Rydberg blockade on a 19-site patch of the honeycomb lattice, at detuning Δ = 6

19 atoms sit on a triangular grid of spacing 1 (dots are empty):
 .   .   .   1   .   .   .
   .   .   .   2   .   .
 .   .   3   4   .   .   .
   .   5   .   6   7   .
 .   .   8   9   .  10   .
  11  12   .  13  14   .
15   .  16  17   .  18  19
A radius of 1.3 blockades 21 pairs: 1–2, 2–4, 3–4, 3–5, 4–6, 5–8, 6–7, 6–9, 7–10, 8–9, 8–12, 9–13, 10–14, 11–12, 11–15, 12–16, 13–14, 13–17, 14–18, 16–17, 18–19. No such pair may be doubly excited. In units of half the Rabi frequency, H = −Σ σˣᵢ − Δk on the allowed configurations, where k counts excited atoms and Δ = 6. Bound the lowest energy E₀.

Bounds, including those on Hψ/ψ, ⟨k⟩ and the cliques' levels, are rounded outwards (lower ones down, upper ones up). Widths come from the printed bounds.

Keeping the blockade only inside the cliques {1,2}, {3,5}, {4}, {6,7}, {8,12}, {9,13}, {10,14}, {11,15}, {16,17}, {18,19} enlarges the space, which can only lower the energy. Each clique is then a superatom whose drive grows as √size, with lowest level −(6 + √(36 + 4×2))/2 > −6.317 and −(6 + √(36 + 4×1))/2 > −6.163, so E₀ ≥ −9×6.317 − 6.163 = −63.016.

Off-diagonal elements are ≤ 0, so E₀ ≥ min Hψ/ψ for any ψ > 0 (Barta). The N(k) configurations with k excitations leave at most F(k) atoms free to be excited. Take ψ = 3.3ᵏ. Then Hψ/ψ (last column) is lowest for an excited set that leaves the most free:
k | N | such a set | its free atoms | F | −k/3.3 − 6k − 3.3F ≥
0 | 1 | {} | {1…19} | 19 | −62.7
1 | 19 | {1} | {3…19} | 17 | −62.41
2 | 150 | {1,15} | {3…10,12,13,14,16,17,18,19} | 15 | −62.11
3 | 642 | {1,15,19} | {3…10,12,13,14,16,17} | 13 | −61.81
4 | 1628 | {1,3,15,19} | {6…10,12,13,14,16,17} | 10 | −58.22
5 | 2505 | {1,4,5,7,9} | {11,12,14…19} | 8 | −57.92
6 | 2292 | {1,4,5,7,9,14} | {11,12,15,16,17,19} | 6 | −57.62
7 | 1164 | {1,4,5,7,9,14,19} | {11,12,15,16,17} | 5 | −60.63
8 | 285 | {1,4,5,7,9,12,15,17} | {14,18,19} | 3 | −60.33
9 | 27 | {1,4,5,7,9,12,14,15,17} | {19} | 1 | −60.03
10 | 1 | {1,4,5,7,9,12,14,15,17,19} | {} | 0 | −63.04
So this ψ gives E₀ ≥ −63.04. From above, ψ = 16ᵏ weights the rows by N×256ᵏ, mostly k = 9 (9.5%) and k = 10 (90.1%). The unrounded weights give ⟨k⟩ ≥ 9.896, so E₀ ≤ −(6 + 2/16)⟨k⟩ ≤ −60.61.

Now let ψ be any function of k. Barta gives E₀ ≥ −61.83 if every ratio r(k) = ψ(k+1)/ψ(k) has F(k)r(k) ≤ 61.83 − 6k − k/r(k−1). Rounding each down:
  r(0) = 61.83/19 → 3.254
  r(1) = (61.83 − 6 − 1/3.254)/17 → 3.266
  r(2) = (61.83 − 12 − 2/3.266)/15 → 3.281
  r(3) = (61.83 − 18 − 3/3.281)/13 → 3.301
  r(4) = (61.83 − 24 − 4/3.301)/10 → 3.661
  r(5) = (61.83 − 30 − 5/3.661)/8 → 3.808
  r(6) = (61.83 − 36 − 6/3.808)/6 → 4.042
  r(7) = (61.83 − 42 − 7/4.042)/5 → 3.619
  r(8) = (61.83 − 48 − 8/3.619)/3 → 3.873
  r(9) = (61.83 − 54 − 9/3.873)/1 → 5.506
and finally 61.83 − 60 − 10/5.506 ≈ 0.014 ≥ 0. This is a tridiagonal eigenproblem with squared off-diagonals (k+1)F(k) = 19, 34, 45, 52, 50, 48, 42, 40, 27, 10. Rayleigh's upper bound replaces F(k) by its mean (k+1)N(k+1)/N(k), giving 19, 2²×150/19 ≈ 31.6, 3²×642/150 ≈ 38.5, 4²×1628/642 ≈ 40.6, 5²×2505/1628 ≈ 38.5, 6²×2292/2505 ≈ 32.9, 7²×1164/2292 ≈ 24.9, 8²×285/1164 ≈ 15.7, 9²×27/285 ≈ 7.67, 10²×1/27 ≈ 3.70.

Or each excited atom brings its own factor:
atoms | neighbours | factor | true occupation ≈
1, 15, 19 | 1: {2} | 5.17 | 0.97
2, 11, 18 | 2: {1,4} | 1.13 | <0.0001
3, 10, 16 | 3: {4,5} | 1.13 | <0.0001
5, 7, 17 | 5: {3,8} | 5.17 | 0.97
4, 12, 14 | 4: {2,3,6} | 5.17 | 0.97
6, 8, 13 | 6: {4,7,9} | 1.13 | <0.0001
9 | 9: {6,8,13} | 5.17 | 0.97
Of the 8714 configurations, none is worse than the first of these three:
  {2,3,6,8,10,11,13,16,18} excited, none free: −54 − 9/1.13 ≥ −61.965
  {1,4,5,7,9,12,14,15,17,19} excited, none free: −60 − 10/5.17 ≥ −61.935
  none excited, all free: −10×5.17 − 9×1.13 ≥ −61.870
So E₀ ≥ −61.965, against −63.04 with one factor.

Barta's and Rayleigh's bounds, each optimized separately, with parameters counted after symmetry and widths relative to the 1.623414 that driving provably gains below −60:
  ψ(k), from the two tridiagonal eigenvalues (10 parameters): [−61.8201, −60.6207], 74%
  a factor per excited atom (7 parameters): [−61.9334, −61.6234], 19%
  × a function of k (16 parameters, 0.1 s): [−61.6532, −61.6234], 1.8%
  × a factor per free atom (22 parameters, 0.4 s): [−61.62358, −61.62341], 0.010%
  × pair factors at distance 2 in the blockade graph (29 parameters, 0.3 s): [−61.623491, −61.623414], 0.0047%
  eigenvector (all 8714 configurations): [−61.623415, −61.623414]

Eigenvectors also give E₀ ≥ −59.1903 at Δ = 5.75 and −64.0616 at 6.25. By concavity in Δ, the ground state's ⟨k⟩ lies between 4(61.623414 − 59.1903) = 9.732456 and 4(64.0616 − 61.623414) = 9.752744. So a measurement finds the one maximum independent set with probability ≥ ⟨k⟩ − 9 ≥ 0.732456 (numerically 0.77).